Two-sided Dirac bounds for an inner electron in a screened Ba atom

In the continuum in three dimensions (ħ = c = 1, unit mass), the radial Dirac equations are G′ + κG/r = (1 + E − V)F and F′ − κF/r = (1 − E + V)G, with V = −0.409/(r(1 + 0.019r)²). This is a rounded one-electron model for Z = 56, with mc² taken as 511 keV. The less singular solution is taken at r = 0. Bound the lowest level above −1 for κ = −3 (3d5/2) and κ = 2 (3d3/2). Errors are relative to the binding energy 1 − E.

Bounds are rounded outwards (lower ones down, upper ones up). Errors come from the printed numbers.

Eliminating F shows that Q = ∫[(G′ + κG/r)²/(1 + E − V) + (1 − E + V)G²] dr vanishes on an eigenfunction. Its denominator is positive for E > −1, as V ≤ 0. Completing the square with any guess y(r) for −F/G gives Q ≥ ∫(1 + y²)(L − E)G² dr, where L = V + (1 − y² + y′ − 2κy/r)/(1 + y²). So E ≥ inf L. Since Q falls as E rises, any G with Q < 0 at a trial energy under 1 puts a level below it (Talman's minimax). Averages are taken in G². From a simple start, and with coefficients from convex optimization, each step adds the term that does best and can be rounded and proved in interval arithmetic, with near ties going to the shorter formula. A few of the others, picked by rank, are compared with it, using unrounded and uncertified optima. The tables give L at a few radii, the lower bound's error, and the time to round and prove it. Errors are measured from the middle of a validated node count's interval.

Take κ = −3 (3d5/2). As V ≥ −0.409/r, E ≥ √(1 − (0.409/3)²) ≥ 0.99066 (896%).
1. With y = 0.06849 − 0.0513r/(50 + r), y′ + 6y/r = 0.41094/r − 0.1026(175 + 3r)/(50 + r)² and L ≥ 0.9990551, tightest at r ≈ 35.
2. Adding e^(−0.01r) removes 94% of the error. That gain would be 98% as large with r e^(−0.02r) and 71% with r/(2 + r). With y = 0.0726 − 0.05435r/(50 + r) − 0.004012e^(−0.01r), y′ + 6y/r = 0.4356/r − 0.1087(175 + 3r)/(50 + r)² + 0.00004012(r − 600)e^(−0.01r)/r and L ≥ 0.99906156, tightest at r ≈ 20 and 51.
3. Adding e^(−0.02r) removes 93% of the error. That gain would be 99.9% as large with r e^(−0.02r) and 54% with r/(2500 + r²). With y = 0.0713 − 0.05215r/(50 + r) − 0.005035e^(−0.01r) + 0.00224464e^(−0.02r), y′ + 6y/r = 0.4278/r − 0.1043(175 + 3r)/(50 + r)² + 0.00005035(r − 600)e^(−0.01r)/r + 0.0000448928(300/r − 1)e^(−0.02r) and L ≥ 0.999061961, tightest at r ≈ 17 and 39.
A node count gives 0.9990619905 < E < 0.9990619906.
step | L(10) | L(22) | L(36) | L(56) | L(90) | error | time
1 | 0.9990833 | 0.9990614 | 0.9990552 | 0.9990645 | 0.9990960 | 0.73% | 70 ms
2 | 0.99906709 | 0.99906165 | 0.99906180 | 0.99906162 | 0.99906500 | 0.046% | 0.2 s
3 | 0.999062583 | 0.999061978 | 0.999061963 | 0.999061990 | 0.999061970 | 0.0032% | 0.3 s
G = r³ e^(−0.096r) has ⟨V⟩ ≈ −0.00549258 and ⟨0.096²/(1.999105 − V)⟩ ≈ 0.00459745, whose sum is below −0.000895, so E ≤ 0.999105 (4.6%). G = r^2.45 e^(−0.0774r) has ⟨V⟩ ≈ −0.005447409 and ⟨(0.55/r + 0.0774)²/(1.99907 − V)⟩ ≈ 0.004517380, whose sum is below −0.00093, so E ≤ 0.99907 (0.85%). The Schrödinger equation gives about 0.9990741, rest mass included, which these bounds exclude even without the node count.

Take κ = 2 (3d3/2).
1. With y = −0.6 + 0.6r/√(100 + r²), y′ − 4y/r = 2.4/r − 2.4(75 + r²)/(100 + r²)^(3/2) and L ≥ 0.998567, tightest at r ≈ 31.
2. Adding r/√(2500 + r²) removes 82% of the error. That gain would be 94% as large with r/(4 + r²). With y = −0.546 + 0.5143r/√(100 + r²) + 0.0509r/√(2500 + r²), y′ − 4y/r = 2.184/r − 2.0572(75 + r²)/(100 + r²)^(3/2) − 0.2036(1875 + r²)/(2500 + r²)^(3/2) and L ≥ 0.99895, tightest at r ≈ 29 and 100.
3. Adding e^(−0.5r) removes 54% of the error. That gain would be 43% as large with r e^(−0.1r). With y = −0.56 + 0.5274r/√(100 + r²) + 0.0514r/√(2500 + r²) − 0.96e^(−0.5r), y′ − 4y/r = 2.24/r − 2.1096(75 + r²)/(100 + r²)^(3/2) − 0.2056(1875 + r²)/(2500 + r²)^(3/2) + 0.48(8 + r)e^(−0.5r)/r and L ≥ 0.998995, tightest at r ≈ 7.5, 26 and 100.
A node count gives 0.99903381 < E < 0.99903382.
step | L(10) | L(22) | L(35) | L(55) | L(90) | error | time
1 | 0.999968 | 0.998975 | 0.998600 | 0.999082 | 0.999598 | 48% | 0.1 s
2 | 0.998964 | 0.999003 | 0.998963 | 0.998985 | 0.998952 | 8.7% | 0.2 s
3 | 0.999095 | 0.999014 | 0.999021 | 0.999041 | 0.998999 | 4.0% | 0.3 s
G = r³ e^(−0.097r) has ⟨V⟩ ≈ −0.00558808 and ⟨(5/r − 0.097)²/(1.999081 − V)⟩ ≈ 0.00466878, whose sum is below −0.000919, so E ≤ 0.999081 (4.9%). G = r^2.41 e^(−0.0774r) has ⟨V⟩ ≈ −0.005603918 and ⟨(4.41/r − 0.0774)²/(1.9990412 − V)⟩ ≈ 0.004645113, whose sum is below −0.0009588, so E ≤ 0.9990412 (0.76%).

Without the node counts, the best bounds above put E(2) − E(−3) between −0.039 and −0.010 keV, which fixes the sign of this spin–orbit splitting.